A ground-state mean from energy bounds: a multi-spin Ising model in a transverse field on an infinite two-leg ladder

Each site has a spin ½ with Pauli matrices X, Y, Z, and a string is a product of these. H is the sum of h over all shifts of the site numbers by multiples of 2. Its ground-state energy is e₀ for each copy of h. Enclose ⟨O⟩ in any ground state that those shifts leave unchanged, for
  (a) h = −Z₁Z₂Z₃Z₄ − X₁ − X₂
    O = X₁ + X₂
  (b) h = −2Z₁Z₂Z₃Z₄ − 2X₁ − 3X₂
    O = Z₁Z₂Z₃Z₄
  (c) h = Z₁Z₂Z₃Z₄ − 2X₁ − 2X₂
    O = −Z₁Z₂Z₃Z₄

Bounds are rounded outwards (lower ones down, upper ones up). Percentages come from the rounded numbers as printed.

(a) For an upper bound, start from the state with X₁ = X₂ = X₃ = X₄ = 1, repeated every four sites. With c = cos θ and s = sin θ, U = exp(iθG/2) has U†PU = cP + i·sPG if P anticommutes with G. Apply U, with all its repeats, in turn for
  G = Y₁Z₂Z₃Z₄, c₁ = 40/41, s₁ = 9/41
  G = Z₃Z₄Z₅Y₆, c₂ = 40/41, s₂ = 9/41
Only products of the fixed strings have nonzero means in the starting state, so ⟨Z₁Z₂Z₃Z₄⟩ = s₁c₂ = 360/1681, ⟨X₁⟩ = ⟨X₂⟩ = ⟨X₃⟩ = ⟨X₄⟩ = c₁c₂ = 1600/1681, ⟨Z₃Z₄Z₅Z₆⟩ = c₁s₂ = 360/1681. The terms of h and of its shift by 2 give e₀ ≤ [−360/1681 − 1600/1681 − 1600/1681 − 360/1681 − 1600/1681 − 1600/1681]/2 = −3560/1681 ≤ −2.1177.

From here on, consider only states that H's shifts leave unchanged, so that a string and its shifts have the same mean. If K = h + λO has ⟨K⟩ ≥ L in every such state, then in a ground state λ⟨O⟩ is at least L minus the trial energy.

For λ = 1/2, K = −Z₁Z₂Z₃Z₄ − (1/2)X₁ − (1/2)X₂. On any set of mutually anticommuting strings P, Σ⟨P⟩² ≤ 1, because the operator Σ⟨P⟩P has the mean Σ⟨P⟩² and squares to that same number. These inequalities can be added with weights. The weighted sets
  1 × {Z₁Z₂Z₃Z₄, X₁}
  1 × {Z₁Z₂Z₃Z₄, X₂}
add up to 2⟨Z₁Z₂Z₃Z₄⟩² + ⟨X₁⟩² + ⟨X₂⟩² ≤ 2. By Cauchy–Schwarz, with each squared coupling divided by its coefficient in that sum,
  ⟨K⟩² ≤ 2·(1/2 + (1/4)/1 + (1/4)/1) = 2,
so ⟨O⟩ ≥ (−√2 + 2.1177)/(1/2) ≥ 1.406.

For λ = −3, K = −Z₁Z₂Z₃Z₄ − 4X₁ − 4X₂. The weighted sets
  1 × {Z₁Z₂Z₃Z₄, X₁}
  1 × {Z₁Z₂Z₃Z₄, X₂}
add up to 2⟨Z₁Z₂Z₃Z₄⟩² + ⟨X₁⟩² + ⟨X₂⟩² ≤ 2. By Cauchy–Schwarz,
  ⟨K⟩² ≤ 2·(1/2 + 16 + 16) = 65,
so ⟨O⟩ ≤ (√65 − 2.1177)/3 ≤ 1.982.

Hence 1.406 ≤ ⟨O⟩ ≤ 1.982, which is 14% of [−2, 2]. Numerically (uncertified, on a ring of 12 sites) ⟨O⟩ ≈ 1.863.

(b) For an upper bound, start from the state with X₁ = X₂ = X₃ = X₄ = 1, repeated every four sites. Apply U, with all its repeats, in turn for
  G = Y₁Z₂Z₃Z₄, c₁ = 40/41, s₁ = 9/41
  G = Z₃Z₄Z₅Y₆, c₂ = 40/41, s₂ = 9/41
Then ⟨Z₁Z₂Z₃Z₄⟩ = s₁c₂ = 360/1681, ⟨X₁⟩ = ⟨X₂⟩ = ⟨X₃⟩ = ⟨X₄⟩ = c₁c₂ = 1600/1681, ⟨Z₃Z₄Z₅Z₆⟩ = c₁s₂ = 360/1681. The terms of h and of its shift by 2 give e₀ ≤ [−2·(360/1681) − 2·(1600/1681) − 3·(1600/1681) − 2·(360/1681) − 2·(1600/1681) − 3·(1600/1681)]/2 = −8720/1681 ≤ −5.1873.

For λ = 3/2, K = −(1/2)Z₁Z₂Z₃Z₄ − 2X₁ − 3X₂. The weighted sets
  2 × {Z₁Z₂Z₃Z₄, X₁}
  3 × {Z₁Z₂Z₃Z₄, X₂}
add up to 5⟨Z₁Z₂Z₃Z₄⟩² + 2⟨X₁⟩² + 3⟨X₂⟩² ≤ 5. By Cauchy–Schwarz,
  ⟨K⟩² ≤ 5·((1/4)/5 + 4/2 + 9/3) = 101/4,
so ⟨O⟩ ≥ (−√(101/4) + 5.1873)/(3/2) ≥ 0.108.

For λ = −2, K = −4Z₁Z₂Z₃Z₄ − 2X₁ − 3X₂. The weighted sets
  2 × {Z₁Z₂Z₃Z₄, X₁}
  3 × {Z₁Z₂Z₃Z₄, X₂}
add up to 5⟨Z₁Z₂Z₃Z₄⟩² + 2⟨X₁⟩² + 3⟨X₂⟩² ≤ 5. By Cauchy–Schwarz,
  ⟨K⟩² ≤ 5·(16/5 + 4/2 + 9/3) = 41,
so ⟨O⟩ ≤ (√41 − 5.1873)/2 ≤ 0.608.

Hence 0.108 ≤ ⟨O⟩ ≤ 0.608, which is 25% of [−1, 1]. Numerically ⟨O⟩ ≈ 0.207.

(c) For an upper bound, take the state with X₁ = X₂ = 1, repeated every two sites. Only products of the fixed strings have nonzero means, so ⟨Z₁Z₂Z₃Z₄⟩ = 0. This gives ⟨h⟩ = −2 − 2 = −4.

For λ = 1, K = −2X₁ − 2X₂. The weighted sets
  1 × {X₁}
  1 × {X₂}
add up to ⟨X₁⟩² + ⟨X₂⟩² ≤ 2. By Cauchy–Schwarz,
  ⟨K⟩² ≤ 2·(4 + 4) = 16,
so ⟨O⟩ ≥ (−√16 + 4) ≥ 0.000.

For λ = −1, K = 2Z₁Z₂Z₃Z₄ − 2X₁ − 2X₂. The weighted sets
  1 × {Z₁Z₂Z₃Z₄, X₁}
  1 × {Z₁Z₂Z₃Z₄, X₂}
add up to 2⟨Z₁Z₂Z₃Z₄⟩² + ⟨X₁⟩² + ⟨X₂⟩² ≤ 2. By Cauchy–Schwarz,
  ⟨K⟩² ≤ 2·(4/2 + 4 + 4) = 20,
so ⟨O⟩ ≤ (√20 − 4) ≤ 0.473.

Hence 0.000 ≤ ⟨O⟩ ≤ 0.473, which is 24% of [−1, 1]. Numerically ⟨O⟩ ≈ 0.126.